Weighted clusters for the mixed-field Ising antiferromagnet on the ruby lattice, J = (1, 0.2), g = 2.5, h = 0.8

Spins 1/2 with Pauli matrices X, Y, Z sit on the infinite ruby lattice (3.4.6.4). Its 2D cell has six sites (A1 to A6), and A4(0,1) is A4 shifted by (0,1) cells. Each cell's twelve bonds form two symmetry classes:
class 1, J₁ = 1: A1–A3, A1–A6, A2–A4, A2–A5, A3–A6, A4–A5 (making triangles)
class 2, J₂ = 0.2: A1–A2, A1–A4(0,1), A2–A3(−1,0), A3–A5(0,1), A4–A6(−1,0), A5–A6 (making hexagons)
H = Σ J ZᵢZⱼ − h Σ Xᵢ − g Σ Zᵢ counts each bond once, with g = 2.5 and h = 0.8. Bound the ground-state energy per site, e.

Bounds are rounded outwards (lower ones down, upper ones up). Gaps and percentages come from the printed numbers.

Let z₁, z₂ be the means of ⟨ZZ⟩ over each class, x that of ⟨X⟩ over the sites and m that of ⟨Z⟩ over the sites. Then e = z₁ + 0.2 z₂ − 0.8 x − 2.5 m. A site's X term anticommutes with its half of its bonds plus its Z term, of norm 3.7. Their squares add, so e ≥ −√(0.8² + 3.7²) ≥ −3.7855.

Any state bounds e from above. These repeat a unit along the given cell vectors, perhaps with commuting or disjoint gates on top, so that interval arithmetic can evaluate them on the infinite lattice.
optimized unit | repeated by | e ≤
six unentangled spins | (1,0) (0,1) | −1.7334
six spins with 12 commuting gates exp(−iθSᶻSᶻ), one a bond, in local axes | (1,0) (0,1) | −1.7714
one 12-site cluster | (1,0) (1,−2) | −1.7772
one 12-site cluster joined by three 4-site gates | (1,0) (1,−2) | −1.7787

For Anderson's cluster bound, spread one cell's total couplings, 6 for z₁, 1.2 for z₂, −4.8 for x and −15 for m, over the matching terms in a cluster, to make an operator W. Averaged over its symmetry copies, ⟨W⟩ = 6e in the ground state, so e ≥ λ/6 for its lowest eigenvalue λ. The weights can be tuned, and other terms added with weights that cancel over equivalent places, since neither changes that average. These are five of 38 clusters tried with tuned weights, each the best trade-off of bound and simplicity in its size range, except III, picked as a weaker contrast:
I, a square with two of its six neighbours: A1, A2, A5, A6, A3, A4
II, A1 with its four neighbours and two further sites: A1, A3, A6, A2, A4(0,1), A5, A5(0,1)
III, a square with four of its six neighbours: A1, A2, A5, A6, A3(−1,0), A3(0,−1), A4(1,0), A4(0,1)
IV, a square with its six neighbours: A1, A2, A5, A6, A3, A4, A3(−1,0), A3(0,−1), A4(1,0), A4(0,1)
V, a class-1 triangle with its six neighbours and three further sites: A1, A3, A6, A2, A5, A2(1,0), A4(1,0), A4(0,1), A5(0,1), A4, A2(0,1), A5(1,0)

The table has certified lower bounds on e, with the number of free weights in brackets. The gap is from a row's best bound to the best trial state's energy, relative to that energy's magnitude, 1.7787.
cluster | sites | bonds by class | equal weights | tuned weights | added pair terms | added three-site terms | gap | seconds
I | 6 | 6+2 | −1.7996 | −1.7822 (3) | −1.7822 (7) | −1.7822 (11) | 0.20% | 0.2
II | 7 | 5+4 | −1.8617 | −1.7808 (9) | −1.7799 (33) | −1.7798 (111) | 0.062% | 2
III | 8 | 2+6 | −2.4471 | −1.8135 (3) | −1.8135 (8) | −1.8135 (12) | 2.0% | 0.6
IV | 10 | 6+6 | −2.0812 | −1.7796 (6) | −1.7793 (25) | −1.7792 (89) | 0.028% | 7
V | 12 | 12+6 | −1.7908 | −1.7793 (6) | −1.7793 (21) | not run | 0.034% | 15
On IV, tuned weights close 99.7% of the gap from −2.0812, added pair terms 0.099% and added three-site terms 0.033%. The 7 sites of II beat the 8 of III by 0.0337.

Number the sites of I from 1 to 6. Each row's terms share its weight evenly.
for | terms | equal weight | mean in a ground state of that W | tuned weight
z₁ | 1–4, 2–3 | 2 | 0.114 | 2.8
z₁ | 1–5, 2–6, 3–6, 4–5 | 4 | 0.361 | 3.2
z₂ | 1–2, 3–4 | 1.2 | 0.140 | 1.2
x | 1, 2, 3, 4 | −3.2 | 0.776 | −4.7
x | 5, 6 | −1.6 | 0.564 | −0.1
m | 1, 2, 3, 4 | −10 | 0.525 | −12.5
m | 5, 6 | −5 | 0.801 | −2.5
Equal weights let m be 0.525 on site 1 but 0.801 on the equivalent site 5. Tuning gives these two terms the weights −3.1 and −1.3, and both means become 0.631 in a mixture of the tuned W's lowest states. With these rounded weights, interval Cholesky factorization proves W ≥ −10.6943, so e ≥ −1.7824. The table's −1.7822 comes from a separate certificate, with the weights tuned to seven decimals.

The best lower bound is the table's entry for IV with added three-site terms, whose certificate isn't printed. So −1.7792 ≤ e ≤ −1.7787. Diagonalizing 12 sites with periods (1,0) (1,−2) gives an uncertified −1.7787.

Retuning cluster IV, without added terms, at other values of g gives these bounds, beside its uncertified means:
g | e ≥ | z₁ | z₂ | x | m
1 | −1.1305 | −0.21 | −0.14 | 0.80 | 0.25
1.5 | −1.2850 | −0.11 | −0.02 | 0.79 | 0.36
2 | −1.4980 | 0.07 | 0.15 | 0.77 | 0.49
3 | −2.1312 | 0.55 | 0.57 | 0.62 | 0.77
3.5 | −2.5384 | 0.72 | 0.73 | 0.51 | 0.86
4.5 | −3.4438 | 0.88 | 0.88 | 0.34 | 0.94
Used as a trial state at another g, the original ground state has energy e + (−m)(g − 2.5), which can't be below that row's bound. Since e ≤ −1.7787, g = 3 gives m ≤ (−2.1312 + 1.7787)/(−0.5) ≤ 0.705 and g = 2 gives m ≥ (−1.4980 + 1.7787)/0.5 ≥ 0.561.